Raising a lower bound with cutting planes, one fixed square at a time: one S–F σ bond of SF⁺ at 3.85 Å

SF⁺, with its nuclei 3.85 Å apart along z. We keep 2 electrons in 2 localized RHF/cc-pVDZ orbitals, and freeze the other 22. Filled in the mean field: 1 = σ(S–F). Empty: 2 = σ*(S–F).

Let a_p and b_p remove an up and a down electron from orbital p, and E_pq = a_p†a_q + b_p†b_q. Then H = Σ h_pq E_pq + ½ Σ (pq|rs) (E_pq E_rs − δ_qr E_ps) is defined by these rounded integrals, with h_pq = h_qp and (pq|rs) = (qp|rs) = (rs|pq). Any others are set to zero. That can drop small repulsion integrals, apart from their mean field, which we add to h. With that and the rounding, this H is only a model of the active space. Energies are in millihartree.
h11 = −1014, h22 = −1019, h12 = 25
(11|11) = 374, (11|22) = 396, (22|22) = 507
(12|12) = 249
(11|12) = −25, (22|12) = −173

E₀ is the lowest energy of this finite-basis H for N↑ = 1 up and N↓ = 1 down electrons. Write u_p = a_p†a_p and d_p = b_p†b_p for the occupations. ⟨H⟩ is linear in the moments, the expectation values of normal-ordered products, which make up the reduced density matrices (RDMs). As H is real, we can take the state to be real, so that a product and its adjoint have the same moment. We also average every state over exchanging up and down, so that ⟨d1⟩ = ⟨u1⟩ and so on. Minimizing ⟨H⟩ over all values of the moments that meet a chosen set of necessary conditions is a semidefinite program, and gives a lower bound (the variational 2-RDM method, or bootstrap).

The N-representability conditions that we impose are:
- Sum rules: ⟨(N↑ − 1)X⟩ = ⟨(N↓ − 1)X⟩ = 0, where X is 1, a_p†a_q or b_p†b_q.
- Box bounds: a product of occupations has a moment between 0 and 1, and any other moment is within ±0.5.
- ⟨A†A⟩ ≥ 0 for each single operator A that is a product of one or two creators or annihilators.
- The square O†O has ⟨O†O⟩ ≥ 0 for every real combination O of the operators in a chosen basis, so that their moment matrix ⟨A†B⟩ is positive semidefinite. It has a block for each way of changing N↑ and N↓, up to exchanging them: a†a (with b†b and 1), a†b, aa, ba, a†a†, a†b†, a and a†. Complete blocks give the P (pair), Q (hole pair) and G (particle–hole) conditions. With only two electrons, P alone would already be exact.

This H is small enough to diagonalize, so we do that first. To make a trial state, we take the main kets of the exact lowest state, and optimize and round their amplitudes. This trial state, which we don't normalize, gives an upper bound. In its kets, pq creates the singlet pair a_p†b_q† + a_q†b_p†, and pp creates a_p†b_p†.
ψ = 50|11⟩ − 47|22⟩ − 14|12⟩
Its energy is U ≈ −1886.083, and its correlation energy, counted from its first ket, is 232. The orbitals hold 1.06 and 0.94 electrons. By the gap we mean U minus the lower bound, and by a gain or loss a rise or fall of the lower bound. We also solve with complete blocks beforehand, and use that bound and E₀ to judge our progress and decide when to stop.

We start with an empty basis. The bound is then −2448.

Instead of enlarging the basis, we now add cutting planes: single conditions ⟨O†O⟩ ≥ 0, in which O has up to 5 terms with fixed coefficients. The problem is then a linear program. The most violated cut on a few operators is the lowest eigenvector of their moment matrix at the minimizer. We also try 1 − θ times that matrix plus θ times the trial state's, which favours an O that nearly annihilates ψ. The eigenvectors are scaled and rounded to integers.

If the square averages to −v at the minimizer and to s in ψ, then moving the minimizer a fraction v/(v + s) of the way to ψ satisfies the cut. So its gain has the ceiling gap × v/(v + s). At each step we search all the operators, in the basis or not, for small sets that give a violated cut, and shortlist up to ten by cheap estimates that use ψ. We make their cuts for θ = 0, 0.5, 0.8 and 0.95, and discard any that the minimizer satisfies. We try the rest by solving again, and keep the best. Those that we show or work through are picked afterwards: the winner, and a random sample that favours cuts from the same set. Choices are made before rounding, and ties or very near ties are broken arbitrarily. Gains, losses and computed bounds follow from the rounded gaps, so a very small gain or loss shows as zero. Moments, matrix entries, weights and other diagnostics are each rounded from unrounded values, so they can disagree in the last digits, or show as zero when small. Numbers are computed in floating point unless they are called proved. Proved bounds are rounded outwards, and the windows between them come from the printed numbers, as do percentages. By the minimizer we mean the optimal moments, taken near their analytic centre if they aren't unique.

The dual solution is a certificate: it writes ⟨H⟩ as the bound plus nonnegative terms, such as weighted squares. A term's slack is its value in ψ, so the slacks add up to the gap and show where the bound, or ψ, falls short. In a tight certificate, an operator's square can therefore have a large weight only if the operator nearly annihilates ψ. A certificate's split into squares isn't unique, so squares that we quote in different places can come from different splits.

Step 1. The gap is 562. We try 22 cuts, and show 4.
Terms with most slack, taking at most one from each block: 498(0.5 + ⟨a1†b2†b1a2⟩) has 268; 592(0.5 − ⟨d2a1†a2⟩) has 220.
The minimizer has ⟨u1⟩ = 1 (0.53 in ψ) and ⟨a1†b2†b1a2⟩ = −0.5 (0.04 in ψ; coefficient 498 in ⟨H⟩, counting every term with this moment). For A = a1†b1†, B = a1†b2† and C = a2†b1†,
⟨A†A⟩ = 1 − 2⟨u1⟩ + ⟨u1d1⟩ = 0
⟨A†B⟩ = −⟨a1†a2⟩ + ⟨d1a1†a2⟩ = −0.5, ⟨B†B⟩ = 1 − ⟨u1⟩ − ⟨u2⟩ + ⟨u1d2⟩ = 0
⟨A†C⟩ = −⟨a1†a2⟩ + ⟨d1a1†a2⟩ = −0.5, ⟨B†C⟩ = ⟨a1†b2†b1a2⟩ = −0.5, ⟨C†C⟩ = 1 − ⟨u1⟩ − ⟨u2⟩ + ⟨u1d2⟩ = 0
In ψ, these entries are 0.43; −0.13, 0.04; −0.13, 0.04, 0.04.
θ | O | ⟨O†O⟩ | in ψ | ceiling | gain
0 | A + B + C | −3.0 | 0.07 | 549 | 313
0.95 | 3B + 3C + 2A | −21 | <0.1 | 562 | 313
0.95 | 4 b1†b2 + 3 a1†a2 + 3 a2†a1 + 3 b2†b1 − 2 u2 | −41 | 1.9 | 537 | 402
0.8 | 2 b2a1 − b2a2 | −2.0 | 0.07 | 543 | 17
We keep the square of 4 b1†b2 + 3 a1†a2 + 3 a2†a1 + 3 b2†b1 − 2 u2. To see why a1†a2 and b2†b1 go together, note that a1†a2|22⟩ = b2†b1|11⟩. These kets have amplitudes −47 and 50 in ψ, so they cancel in a1†a2 + 0.94 b2†b1. Its square averages to 0.072 in ψ, against 0.47 for a1†a2 alone.

Step 2. The gap is 159.6. We try 17 cuts, and show 3.
The minimizer has ⟨d2a1†a2⟩ = 0.5 (0.13 in ψ; coefficient −692 in ⟨H⟩) and ⟨d1a1†a2⟩ = −0.5 (−0.14 in ψ; coefficient −100 in ⟨H⟩). For A = u1, B = u2, C = b1†b2 and D = b2†b1,
⟨A†A⟩ = ⟨u1⟩ = 0.5
⟨A†B⟩ = ⟨u1u2⟩ = 0, ⟨B†B⟩ = ⟨u2⟩ = 0.5
⟨A†C⟩ = ⟨d1a1†a2⟩ = −0.5, ⟨B†C⟩ = ⟨d2a1†a2⟩ = 0.5, ⟨C†C⟩ = ⟨u2⟩ − ⟨u1u2⟩ = 0.5
⟨A†D⟩ = ⟨d1a1†a2⟩ = −0.5, ⟨B†D⟩ = ⟨d2a1†a2⟩ = 0.5, ⟨C†D⟩ = 0, ⟨D†D⟩ = ⟨u1⟩ − ⟨u1u2⟩ = 0.5
In ψ, these entries are 0.53; 0, 0.47; −0.137, 0.129, 0.47; −0.137, 0.129, 0, 0.53.
θ | O | ⟨O†O⟩ | in ψ | ceiling | gain
0 | A − B + C + D | −2.0 | 0.94 | 109 | 58.9
0 | a1†a2 + a2†a1 + d1 − d2 | −2.0 | 0.94 | 109 | 58.9
0.8 | 3 a2†b1† + 2 a1†b1† | −1.5 | 0.53 | 118 | 14.8
We keep the square of u1 − u2 + b1†b2 + b2†b1.

Step 3. The gap is 100.7. We try 13 cuts, and show 5.
Terms with most slack: the square of u1 − u2 + b1†b2 + b2†b1 with weight 31 has 29; the square of b1†b2 + 0.75 a1†a2 + 0.75 a2†a1 + 0.75 b2†b1 + … with weight 190 has 23; 12⟨u1d1⟩ has 6.
The minimizer has ⟨u1d2⟩ = 0.5 (0.04 in ψ) and ⟨d1a1†a2⟩ = −0.5 (−0.14 in ψ; coefficient −100 in ⟨H⟩). For A = a2†b1 and B = a1†b1,
⟨A†A⟩ = ⟨u1⟩ − ⟨u1d2⟩ = 0
⟨A†B⟩ = −⟨d1a1†a2⟩ = 0.5, ⟨B†B⟩ = ⟨u1⟩ − ⟨u1d1⟩ = 0.5
In ψ, these entries are 0.49; 0.14, 0.04.
θ | O | ⟨O†O⟩ | in ψ | ceiling | gain
0 | 2A − B | −1.5 | 1.4 | 52 | 9.2
0.5 | B − A | −0.50 | 0.25 | 67 | 6.1
0.5 | a2†b1 + a2†b2 | −0.50 | 0.25 | 67 | 6.1
0.5 | b1a1 + b2a1 | −0.50 | 0.25 | 67 | 6.1
0.5 | a1†b2† − a2†b2† | −0.50 | 0.25 | 67 | 6.1
We keep the square of 2 a2†b1 − a1†b1.

Step 4. The gap is 91.5. We try 14 cuts, and show 5.
The minimizer has ⟨u1d1⟩ = 0 (0.49 in ψ) and ⟨a1†a2⟩ = 0.25 (−0.01 in ψ; coefficient 100 in ⟨H⟩). For A = a1†b1† and B = a2†b1†,
⟨A†A⟩ = 1 − 2⟨u1⟩ + ⟨u1d1⟩ = 0
⟨A†B⟩ = −⟨a1†a2⟩ + ⟨d1a1†a2⟩ = −0.375, ⟨B†B⟩ = 1 − ⟨u1⟩ − ⟨u2⟩ + ⟨u1d2⟩ = 0.5
In ψ, these entries are 0.433; −0.13, 0.04.
θ | O | ⟨O†O⟩ | in ψ | ceiling | gain
0 | 2A + B | −1.0 | 1.3 | 40 | 8.9
0.5 | A + B | −0.25 | 0.21 | 50 | 5.4
0 | 2 a1†b2 − a1†b1 + a2†b2 | −2.2 | 0.85 | 66 | 9.6
0 | 2 b2a2 − b2a1 | −1.0 | 1.3 | 40 | 8.9
0 | 2 b2a2 − b1a2 | −1.0 | 1.3 | 40 | 8.9
We keep the square of 2 a1†b2 − a1†b1 + a2†b2.

Step 5. The gap is 81.9. We try 8 cuts, and show 4.
The minimizer has ⟨u1d2⟩ = 0.32 (0.04 in ψ) and ⟨a1†a2⟩ = −0.38 (−0.01 in ψ; coefficient 100 in ⟨H⟩). For A = a1†b2, B = a2†b1 and C = a1†b1,
⟨A†A⟩ = ⟨u2⟩ − ⟨u1d2⟩ = 0
⟨A†B⟩ = −⟨a1†b1†b2a2⟩ = 0.5, ⟨B†B⟩ = ⟨u1⟩ − ⟨u1d2⟩ = 0.36
⟨A†C⟩ = ⟨a1†a2⟩ − ⟨d1a1†a2⟩ = 0.06, ⟨B†C⟩ = −⟨d1a1†a2⟩ = 0.44, ⟨C†C⟩ = ⟨u1⟩ − ⟨u1d1⟩ = 0.32
In ψ, these entries are 0.433; 0.46, 0.49; 0.13, 0.14, 0.04.
θ | O | ⟨O†O⟩ | in ψ | ceiling | gain
0 | 2A − 2B + C | −3.8 | 0.01 | 82 | 11.9
0.8 | a1†b2 − a2†b1 | −0.64 | 0.002 | 82 | 5.6
0.8 | 2 b1a1 + 2 b2a2 + b2a1 | −3.8 | 0.01 | 82 | 11.9
0.5 | 2 b1a1 + 2 b2a2 + b1a2 | −3.8 | 0.01 | 82 | 11.9
We keep the square of 2 a1†b2 − 2 a2†b1 + a1†b1. Note that a1†b2|22⟩ = −a2†b1|11⟩. These kets have amplitudes −47 and 50 in ψ, so they cancel in a1†b2 − 0.94 a2†b1. Its square averages to 0 in ψ, against 0.43 for a1†b2 alone.

Step 6. The gap is 70.0. We try 22 cuts, and show 8.
Terms with most slack: the square of b1†b2 + 0.75 a1†a2 + 0.75 a2†a1 + 0.75 b2†b1 + … with weight 177 has 21; the square of a2†b1 − 0.5 a1†b1 with weight 47 has 17.
The minimizer has ⟨d1a1†a2⟩ = −0.47 (−0.14 in ψ; coefficient −100 in ⟨H⟩). For A = b2a1 and B = b1a1,
⟨A†A⟩ = ⟨u1d2⟩ = 0.172
⟨A†B⟩ = ⟨d1a1†a2⟩ = −0.465, ⟨B†B⟩ = ⟨u1d1⟩ = 0.422
In ψ, these entries are 0.03842; −0.1372, 0.49.
θ | O | ⟨O†O⟩ | in ψ | ceiling | gain
0 | 3A + 2B | −2.3 | 0.66 | 54 | 5.3
0.5 | 2A + B | −0.75 | 0.095 | 62 | 4.5
0.8 | 5A + 2B | −3.3 | 0.18 | 66 | 3.8
0.95 | 3A + B | −0.82 | 0.013 | 69 | 3.0
0 | 3 a2†b2 + 2 a2†b1 | −2.3 | 0.66 | 54 | 5.3
0.5 | 2 b1a2 + b1a1 | −0.75 | 0.095 | 62 | 4.5
0 | a1†b2† + a2†b1† − a2†b2† | −2.1 | 0.09 | 67 | 5.4
0.95 | 3 a2†b1† − a2†b2† | −0.82 | 0.013 | 69 | 3.0
We keep the square of a1†b2† + a2†b1† − a2†b2†.

Step 7. The gap is 64.6. We try 17 cuts, and show 6.
The minimizer has ⟨u1d1⟩ = 0.12 (0.49 in ψ). For A = b1a1 and B = b2a2,
⟨A†A⟩ = ⟨u1d1⟩ = 0.12
⟨A†B⟩ = ⟨a1†b1†b2a2⟩ = −0.438, ⟨B†B⟩ = ⟨u2d2⟩ = 0.54
In ψ, these entries are 0.49; −0.4607, 0.433.
θ | O | ⟨O†O⟩ | in ψ | ceiling | gain
0 | 3A + 2B | −2.0 | 0.61 | 50 | 9.9
0.5 | 4A + 3B | −3.7 | 0.68 | 55 | 8.3
0.8 | A + B | −0.22 | 0.002 | 64 | 4.6
0.95 | 18 a1†a2 + 17 b2†b1 − 6 d2 + 5 u1 | −36 | 0.4 | 64 | 3.2
0 | 4 a2†a1 − 3 u2 + 3 b1†b2 + 2 u1 + 2 b2†b1 | −6.7 | 4.3 | 39 | 11.5
0.5 | 4 a2†b2† + 3 a1†b1† | −3.7 | 0.68 | 55 | 8.3
We keep the square of 4 a2†a1 − 3 u2 + 3 b1†b2 + 2 u1 + 2 b2†b1. Note that b1†b2|22⟩ = a2†a1|11⟩. These kets have amplitudes −47 and 50 in ψ, so they cancel in b1†b2 + 0.94 a2†a1. Its square averages to 0.072 in ψ, against 0.47 for b1†b2 alone.

Step 8. The gap is 53.1. We try 15 cuts, and show 8.
The minimizer has ⟨u1d2⟩ = 0.33 (0.04 in ψ) and ⟨u1⟩ = 0.34 (0.53 in ψ). For A = a2†b1 and B = a1†b2,
⟨A†A⟩ = ⟨u1⟩ − ⟨u1d2⟩ = 0.006
⟨A†B⟩ = −⟨a1†b1†b2a2⟩ = 0.27, ⟨B†B⟩ = ⟨u2⟩ − ⟨u1d2⟩ = 0.33
In ψ, these entries are 0.4901; 0.4607, 0.433.
θ | O | ⟨O†O⟩ | in ψ | ceiling | gain
0 | 2A − B | −0.73 | 0.55 | 30 | 5.2
0.5 | 4A − 3B | −3.4 | 0.68 | 44 | 8.2
0.8 | B − A | −0.20 | 0.002 | 53 | 7.9
0.95 | 14B − 13A | −33 | <0.1 | 53 | 6.8
0 | 4 a2†a1 − 3 u2 + 3 d1 + 3 b2†b1 + 2 b1†b2 | −3.9 | 10 | 14.9 | 3.4
0.5 | a2†a1 − u2 + d1 + b2†b1 | −0.14 | 1.5 | 4.5 | 0.9
0 | 2 b1a1 + b2a2 | −0.73 | 0.55 | 30 | 5.2
0.8 | a1†b1† + a2†b2† | −0.20 | 0.002 | 53 | 7.9
We keep the square of 4 a2†b1 − 3 a1†b2.

Step 9. The gap is 44.9. We try 16 cuts, and show 7.
Terms with most slack: the square of b1†b2 + 0.75 a1†a2 + 0.75 a2†a1 + 0.75 b2†b1 + … with weight 145 has 18; the square of a1†b2 − 0.5 a1†b1 + 0.5 a2†b2 with weight 76 has 16; the square of a2†a1 − 0.75 u2 + 0.75 b1†b2 + 0.5 u1 + … with weight 26 has 7.
The minimizer has ⟨d2a1†a2⟩ = 0.23 (0.13 in ψ; coefficient −692 in ⟨H⟩) and ⟨d1a1†a2⟩ = −0.19 (−0.14 in ψ; coefficient −100 in ⟨H⟩). For A = a1†b1, B = a1†b2 and C = a2†b2,
⟨A†A⟩ = ⟨u1⟩ − ⟨u1d1⟩ = 0.08
⟨A†B⟩ = ⟨a1†a2⟩ − ⟨d1a1†a2⟩ = 0.226, ⟨B†B⟩ = ⟨u2⟩ − ⟨u1d2⟩ = 0.38
⟨A†C⟩ = −⟨a1†b2†b1a2⟩ = −0.063, ⟨B†C⟩ = −⟨d2a1†a2⟩ = −0.226, ⟨C†C⟩ = ⟨u2⟩ − ⟨u2d2⟩ = 0.08
In ψ, these entries are 0.03842; 0.12899, 0.43305; −0.038424, −0.12899, 0.03842.
θ | O | ⟨O†O⟩ | in ψ | ceiling | gain
0 | A − B − C | −0.24 | 0.071 | 35 | 20.4
0.5 | 4A − 4C − 3B | −2.9 | 0.16 | 43 | 22.4
0.8 | 3A − 3C − 2B | −1.3 | 0.02 | 44 | 18.5
0.95 | 5A − 5C − 3B | −3.0 | <0.01 | 45 | 14.8
0 | 2 a1†b1 − 2 a1†b2 + a2†b1 | −0.56 | 0.050 | 41 | 2.0
0.5 | 2 b2a1 − 2 b2a2 − b1a1 | −0.56 | 0.050 | 41 | 2.0
0.8 | 3 b2a1 + 3 b1a2 − 2 b2a2 | −1.3 | 0.02 | 44 | 18.5
We keep the square of 4 a1†b1 − 4 a2†b2 − 3 a1†b2.

Step 10. The gap is 22.51. We try 18 cuts, and show 8.
The minimizer has ⟨u2⟩ = 0.34 (0.47 in ψ) and ⟨a1†b1†b2a2⟩ = −0.5 (−0.46 in ψ; coefficient 498 in ⟨H⟩). For A = a1†b2 and B = a2†b1,
⟨A†A⟩ = ⟨u2⟩ − ⟨u1d2⟩ = 0.2744
⟨A†B⟩ = −⟨a1†b1†b2a2⟩ = 0.5, ⟨B†B⟩ = ⟨u1⟩ − ⟨u1d2⟩ = 0.596
In ψ, these entries are 0.433; 0.4607, 0.49.
θ | O | ⟨O†O⟩ | in ψ | ceiling | gain
0 | 3A − 2B | −1.1 | 0.33 | 17.3 | 5.73
0.5 | 4A − 3B | −2.2 | 0.28 | 20.0 | 6.69
0.8 | 6A − 5B | −5.2 | 0.20 | 21.7 | 7.85
0.95 | 10A − 9B | −14 | 0.1 | 22.4 | 8.96
0 | 3 a1†b2 − 2 a2†b1 + 2 a2†b2 | −2.6 | 0.03 | 22.3 | 0.28
0.95 | 4 b2a2 + 3 b1a1 − 3 b2a1 | −4.8 | <0.01 | 22.5 | 0.25
0.5 | 4 b2a2 + 3 b1a1 | −2.2 | 0.28 | 20.0 | 6.69
0.5 | 4 a1†b1† + 3 a2†b2† | −2.2 | 0.28 | 20.0 | 6.69
We keep the square of 10 a1†b2 − 9 a2†b1.

Step 11. The gap is 13.55. We try 12 cuts, and show 5.
Terms with most slack: the square of b1†b2 + 0.75 a1†a2 + 0.75 a2†a1 + 0.75 b2†b1 + … with weight 76 has 9.2.
The minimizer has ⟨a1†b2†b1a2⟩ = −0.12 (0.04 in ψ; coefficient 498 in ⟨H⟩). For A = b2a1, B = b1a2 and C = b1a1,
⟨A†A⟩ = ⟨u1d2⟩ = 0.10
⟨A†B⟩ = ⟨a1†b2†b1a2⟩ = −0.121, ⟨B†B⟩ = ⟨u1d2⟩ = 0.10
⟨A†C⟩ = ⟨d1a1†a2⟩ = −0.08, ⟨B†C⟩ = ⟨d1a1†a2⟩ = −0.08, ⟨C†C⟩ = ⟨u1d1⟩ = 0.36
In ψ, these entries are 0.0384; 0.0384, 0.038; −0.137, −0.137, 0.49.
θ | O | ⟨O†O⟩ | in ψ | ceiling | gain
0 | 2A + 2B + C | −0.45 | 0.007 | 13.3 | 2.19
0.95 | 7A + 7B + 4C | −5.3 | <0.01 | 13.6 | 1.95
0.95 | 7 a1†b1 − 7 a2†b2 − 4 a1†b2 | −2.7 | 0.01 | 13.5 | 11.52
0 | 2 a1†b1 − 2 a2†b2 − a2†b1 | −0.45 | 0.007 | 13.3 | 2.19
0.8 | 2 a1†b2† + 2 a2†b1† − a2†b2† | −0.45 | 0.007 | 13.3 | 2.19
We keep the square of 7 a1†b1 − 7 a2†b2 − 4 a1†b2. Note that a1†b1|12⟩ = a1†b2|22⟩. These kets have amplitudes −14 and −47 in ψ, so they cancel in a1†b1 − 0.3 a1†b2. Its square averages to less than 0.00001 in ψ, against 0.038 for a1†b1 alone.

Steps 12 to 14, showing only what we keep:
step | gap | θ | O | ⟨O†O⟩ | in ψ | ceiling | gain
12 | 2.034 | 0.95 | 17 a1†b2 − 16 a2†b1 | −2.1 | <0.01 | 2.03 | 1.568
13 | 0.466 | 0 | 3 a2†b2 + a1†b2 | −0.45 | 0.005 | 0.46 | 0.050
14 | 0.416 | 0.5 | 14 a1†b2 − 13 a2†b1 | −0.035 | 0.013 | 0.30 | 0.029

With 14 cuts, the bound is −1886.470 and the gap is 0.387. We stop here, because our limited search finds no candidate that gains much, though a wider one might. These are the cuts' weights in the final certificate, and what each is now worth:
step | gain when added | weight now | loss if removed now
1 | 402 | 0 | 0.000
2 | 58.9 | 0 | 0.000
3 | 9.2 | 0 | 0.000
4 | 9.6 | 0 | 0.000
5 | 11.9 | 0 | 0.000
6 | 5.4 | 0 | 0.000
7 | 11.5 | 0 | 0.000
8 | 8.2 | 0 | 0.000
9 | 22.4 | 1.9 | 2.588
10 | 8.96 | 0 | 0.000
11 | 11.52 | 4.4 | 12.37
12 | 1.568 | 0.37 | 0.209
13 | 0.050 | 0.10 | 0.048
14 | 0.029 | 0.82 | 0.029
Putting the cuts' terms into the basis instead (13 more operators), so that the solver can choose the coefficients, leaves a gap of 0.008.

For comparison, we can always take the most violated cut that we find, with θ = 0. That gives these cuts and gaps: 2 u2 − 2 b1†b2 − a1†a2 − a2†a1 − b2†b1 → 328; 2 u1 + 2 b2†b1 + a1†a2 + a2†a1 + b1†b2 → 224.3; a1†a2 + a2†a1 + b1†b2 + b2†b1 → 123.3; a1†b2 − a2†b1 → 123.3; a1†b1 − a1†b2 − a2†b1 − a2†b2 → 121.3; 2 a2†a1 + 2 b2†b1 + a1†a2 + b1†b2 − 1 → 96.9; 3 a1†b1 − 3 a2†b2 − 2 a1†b2 → 16.92; 2 a1†a2 + 2 b1†b2 + a2†a1 + b2†b1 + 1 → 12.28; 2 a1†a2 + b2†b1 → 11.65; 2 a1†a2 + 2 b1†b2 + a2†a1 + b2†b1 → 8.81. After as many cuts, the search above had 13.55.

Completing every block, which gives all of P, Q and G, would leave a gap of 0.008. Adding the T1 and T2 conditions as well, ⟨O†O + OO†⟩ ≥ 0 for every cubic O, would leave 0.008.

For a proof in whole numbers, we take the conditions that we chose, and leave out operators or split blocks wherever that loses little. We then search for whole numbers near their sum-of-squares certificate for 100⟨H⟩, by lattice reduction and simulated annealing, having found nothing good enough for 2⟨H⟩, 4⟨H⟩, 10⟨H⟩, 20⟨H⟩ or 40⟨H⟩.

Single squares, with |O|² = O†O: 80|14 a1†b2 − 13 a2†b1|² + 200|4 a1†b1 − 4 a2†b2 − 3 a1†b2|² + 443|7 a1†b1 − 7 a2†b2 − 4 a1†b2|² + 38|17 a1†b2 − 16 a2†b1|²
Sum rules: (N↑ − 1)(−188648 − 812011 u1 + 62307 d1 − 39608 b1†b2 + 75607 d2)
Subtract the averages of all these from 100⟨H⟩. For example, these coefficients of 100⟨H⟩ split as follows:
⟨u1⟩: −202800 = 48155 (single squares) − 250955 (sum rules)
⟨a1†a2⟩: 10000 = −29608 (single squares) + 39608 (sum rules)
⟨d1a1†a2⟩: −10000 = 29608 (single squares) − 39608 (sum rules)
⟨a1†b2†b1a2⟩: 49800 = 49814 (single squares) − 14 (remainder)
⟨a1†b1†b2a2⟩: 49800 = 49792 (single squares) + 8 (remainder)
⟨d2a1†a2⟩: −69200 = −29608 (single squares) − 39608 (sum rules) + 16 (remainder)
The remainder is −188648 − 2⟨u2⟩ + 841411⟨u1u2⟩ + 84⟨u1d2⟩ + 16⟨d2a1†a2⟩ − 14⟨a1†b2†b1a2⟩ + 8⟨a1†b1†b2a2⟩, which by the box bounds is at least −188669.
So E₀ ≥ −188669/100. The computed bound was −1886.470, so this shorter proof gives up 0.220.

With the trial state, we have proved −1886.690 ≤ E₀ ≤ −1886.083, a window of 0.607, or 0.26% of ψ's correlation energy. Our earlier diagonalization gave E₀ ≈ −1886.092, so the lower bound is off by 0.598 and the upper by 0.009.